Glauber dynamics of the Ising ferromagnet in a field on the Lieb lattice

Every site of the Lieb lattice (each corner site has 4 neighbours; each edge site has 2 neighbours) has a spin + or −. A configuration's weight has a factor 5/3 per bond with equal spins and 5 per +. At rate 1 each site is redrawn given the rest. Bound the generator's least nonzero decay rate Δ, for all large periodic systems whose sides are multiples of 6 cells.

All bounds and ranges are rounded outwards (lower limits down, upper ones up). The percentage width comes from the printed bounds.

Dobrushin's bound. A one-site difference between two coupled copies heals at rate 1. It spreads to a neighbour no faster than its influence, the total variation by which it changes that neighbour's law. So Δ ≥ 1 − Σ influence. Throughout, outside neighbours are treated as independent, even if shared or adjacent, which only adds cases. A site's law, as one neighbour (the partner) changes, with one row for each value of its odds:
other neighbours | odds +:− without the partner | P(+) if the partner is +, − | influence (decimals rounded up)
corner site:
+++ | 625:27 | 3125/3206, 125/134 | 0.0419
++− | 25:3 | 125/134, 5/6 | 20/201
+−− | 3:1 | 5/6, 9/14 | 4/21
−−− | 27:25 | 9/14, 81/206 | 180/721
edge site:
+ | 25:3 | 125/134, 5/6 | 20/201
− | 3:1 | 5/6, 9/14 | 4/21
Here weighting corner and edge sites 5:4 multiplies each term by the neighbour's weight over the site's, and 1 − max((16/5)·4/21, (5/2)·180/721) gives Δ ≥ 271/721.

Pairs. Minus the generator is a sum H of projectors hₓ = 1 − (conditional average over site x), which commute unless adjacent, so H² ≥ H + Σ{h,h′} over bonds. Also {h,h′} ≥ −c(th + h′/t) for any t > 0, with c the two sites' maximal correlation given the rest. The largest distinct values:
their odds without each other | joint weights | c²
625:27, 3:1 | [[3125,625], [81,45]] | 0.007981
25:3, 25:3 | [[625,45], [45,9]] | 3600²/(670·54·670·54) = 0.009901
25:3, 3:1 | [[125,25], [9,5]] | 400²/(150·14·134·30) = 80/4221
3:1, 3:1 | [[45,9], [9,5]] | 144²/(54·14·54·14) = 16/441
27:25, 25:3 | [[1125,81], [625,125]] | 90000²/(1206·750·1750·206) = 0.02484
27:25, 3:1 | [[405,81], [225,125]] | 32400²/(486·350·630·206) = 0.04755
So c ≤ 0.2181. Then weighting corner and edge sites 7:5 multiplies each term by the neighbour's weight over the site's, and 1 − max((20/7)·0.2181, (14/5)·0.2181) gives Δ ≥ 0.376.

The coefficient of h may depend on the other sites, which h leaves alone. An exact check shows {h,h′} + ah + a′h′ ≥ 0 with these a, listed by the site's odds without its partner, for partner +, −:
corner site: 625:27 → 0.09, −0.07; 25:3 → 0.14, −0.05; 3:1 → 0.23, −0.03; 27:25 → 0.42, 0.09
edge site: 25:3 → 0.17, 0.01; 3:1 → 0.33, 0.17
Over its bonds, a site's a add up, for example, to 4·0.09 = 0.36 amid ++++ (corner); −0.07 + 3·0.14 = 0.35 amid +++− (corner); −2·0.05 + 2·0.23 = 0.36 amid ++−− (corner); −3·0.03 + 0.42 = 0.33 amid +−−− (corner); 2·0.17 = 0.34 amid ++ (edge); 0.01 + 0.33 = 0.34 amid +− (edge); 2·0.17 = 0.34 amid −− (edge). The largest possible sum is 0.36, so Δ ≥ 0.64.

Clusters. A semidefinite program shares the products in H² among the bonds and the connected sets of k sites, so that each set's Σb{h,h′} + Σah is ≥ 0 for every boundary. Then Δ ≥ 1 − Σa, summed over the sets that contain a site.
k | shapes | boundary cases | Δ ≥ (each a constant) | Δ ≥ (each a depends on the neighbours) | unknowns in the latter | seconds
2 | 1 | 8 | 0.383 | 0.674 | 12 | 0.03
3 | 2 | 27 | 0.475 | 0.737 | 40 | 0.1
4 | 2 | 40 | 0.541 | 0.757 | 60 | 0.5
5 | 4 | 88 | 0.645 | 0.775 | 110 | 6
Without the positive products of non-neighbours, k = 5 gives 0.701.

Upper bound. Δ ≤ ⟨H²⟩/⟨H⟩ for any test function. Take Σεₓuₓ, with u = 1, −1 on +, − and ε of one sign, of size 2:1 on corner and edge sites. With dₓ = hₓuₓ, the ratio is 1 + 2Σ_bonds Re(ε*ε′)⟨dd′⟩/Σ_sites |ε|²⟨d²⟩. Each average lies between its extremes over all boundary conditions of a surrounding patch:
patch | ⟨d²⟩ corner | ⟨d²⟩ edge | ⟨dd′⟩ | Δ ≤
6 sites (0.02 s) | 0.147 to 0.221 | 0.271 to 0.389 | −0.0303 to −0.015 | 0.856
10 sites (0.03 s) | 0.148 to 0.175 | 0.274 to 0.286 | −0.021 to −0.0153 | 0.808
14 sites (0.05 s) | 0.149 to 0.166 | 0.274 to 0.281 | −0.018 to −0.0154 | 0.800
20 sites (1 s) | 0.149 to 0.153 | 0.275 to 0.278 | −0.0164 to −0.0154 | 0.790
Per cell, the last is 1 + (−16·0.0154)/(4·0.153 + 2·0.278). So 0.775 ≤ Δ ≤ 0.790, a width of 1.9% of the upper bound.